Nucleation of superconductivity in a film in a reversing magnetic field

The linearized Ginzburg–Landau operator H = −∂²/∂x² + (−i∂/∂y − A(x))² + V(x) acts in the continuum strip, with ψ = 0 at x = 0 and ∂ψ/∂x = 0 at x = 3.5. The field B = A′ is 0.5 for 0 < x < 1.5, 2 for 1.5 < x < 3 and −1 for 3 < x < 3.5, and A(0) = 0. V is 0.5 for 0 < x < 1.5, and otherwise 0. Enclose E, the bottom of the spectrum.

Bounds are rounded outwards (lower ones down, upper ones up), and the least values of G and the parabolas' minima are rounded down. Gaps come from the printed numbers.

Here A = ½x, 2x − 2.25 and −x + 6.75 in turn. For ψ = e^(iky)f(x), the potential for f is (A − k)² + V, with lowest level E(k).

From above, take f = −45 + 36x − 4x² on 1.5 < x < 3.5, and 0 elsewhere.
x | ∫f² | ∫f′² | ∫Af² | ∫A²f²
1.5 to 3 | 4293/10 | 504 | 50301/40 | 4303287/1120
3 to 3.5 | 4411/10 | 152/3 | 92261/60 | 6013811/1120
The best k is ⟨A⟩ ≈ 3.2114, with energy 0.6373 + 10.5833 − 10.3131, so E ≤ 0.908.

At k = 3.2, for any continuous F, expanding ∫(f′ + Ff)² ≥ 0 bounds E(k) by the least of G = F′ − F² + (A − 3.2)² + V.
x | F | G | least
0 to 0.25 | −2 − 2.44x | 4.3 − 12.96x − 5.7036x² | 0.703
0.25 to 0.5 | −2.43 − 0.72x | 4.1151 − 6.6992x − 0.2684x² | 0.698
0.5 to 0.75 | −2.79 | 2.9559 − 3.2x + 0.25x² | 0.696
0.75 to 1 | −3 + 0.28x | 2.02 − 1.52x + 0.1716x² | 0.671
1 to 1.25 | −3.12 + 0.4x | 1.4056 − 0.704x + 0.09x² | 0.666
1.25 to 1.5 | −3.22 + 0.48x | 0.8516 − 0.1088x + 0.0196x² | 0.732
1.5 to 1.75 | −4.66 + 1.44x | 9.4269 − 8.3792x + 1.9264x² | 0.662
1.75 to 2 | −4.94 + 1.6x | 6.8989 − 5.992x + 1.44x² | 0.674
2 to 2.25 | −4.94 + 1.6x | 6.8989 − 5.992x + 1.44x² | 0.665
2.25 to 2.5 | −4.85 + 1.56x | 7.74 − 6.668x + 1.5664x² | 0.666
2.5 to 2.75 | −4.35 + 1.36x | 12.14 − 9.968x + 2.1504x² | 0.660
2.75 to 3 | −3.47 + 1.04x | 18.7016 − 14.5824x + 2.9184x² | 0.670
3 to 3.25 | −2.27 + 0.64x | 8.0896 − 4.1944x + 0.5904x² | 0.693
3.25 to 3.5 | −2.4 + 0.68x | 7.5225 − 3.836x + 0.5376x² | 0.682
The boundary term has the right sign, as F(3.5) = −0.02 ≤ 0, so E(3.2) ≥ 0.660, against an uncertified estimate of 0.799.

A ranges from 0 to 3.75, and beyond those k the potential only rises. In between, E(k) − k² is a minimum of functions linear in k, so it's concave and lies above its chords. Fine step potentials bound E(k) at each node:
k | E(k) ≥ | parabola below E back to the last node (rounded) | its minimum
0 | 2.497 | – | –
2.1 | 1.438 | k² − 2.6043k + 2.4970 | 0.801 at 1.30
3 | 0.830 | k² − 5.7756k + 9.1567 | 0.817 at 2.89
3.2 | 0.799 | k² − 6.3550k + 10.8950 | 0.798 at 3.18
3.75 | 1.041 | k² − 6.5100k + 11.3910 | 0.795 at 3.26
The weakest stretch, 3.2 to 3.75, gives E ≥ 0.795.

Finite elements at k = 3.204 give E ≤ 0.79935. Adding nodes where the bound is weakest, with each E(k) bounded to five places:
nodes | weakest k | lower | gap/max abs(B) | seconds
2 | 2.07 | −1.8 | 1.3 | 0.07
4 | 3.23 | 0.775 | 0.012 | 0.1
7 | 3.21 | 0.79905 | 1.5e-4 | 0.2
8 | 3.21 | 0.79923 | 6.0e-5 | 0.2
With 8 nodes, the parabolas stay above the unrounded upper bound outside [3.16, 3.22], so any minimizing k lies there.

At k = 3.204, ⟨x⟩ ≈ 2.92, ⟨(A − k)²⟩ ≈ 0.300 and E″ ≈ 1.5, and the regions hold 0.0028, 0.5048 and 0.4924 of the state (uncertified).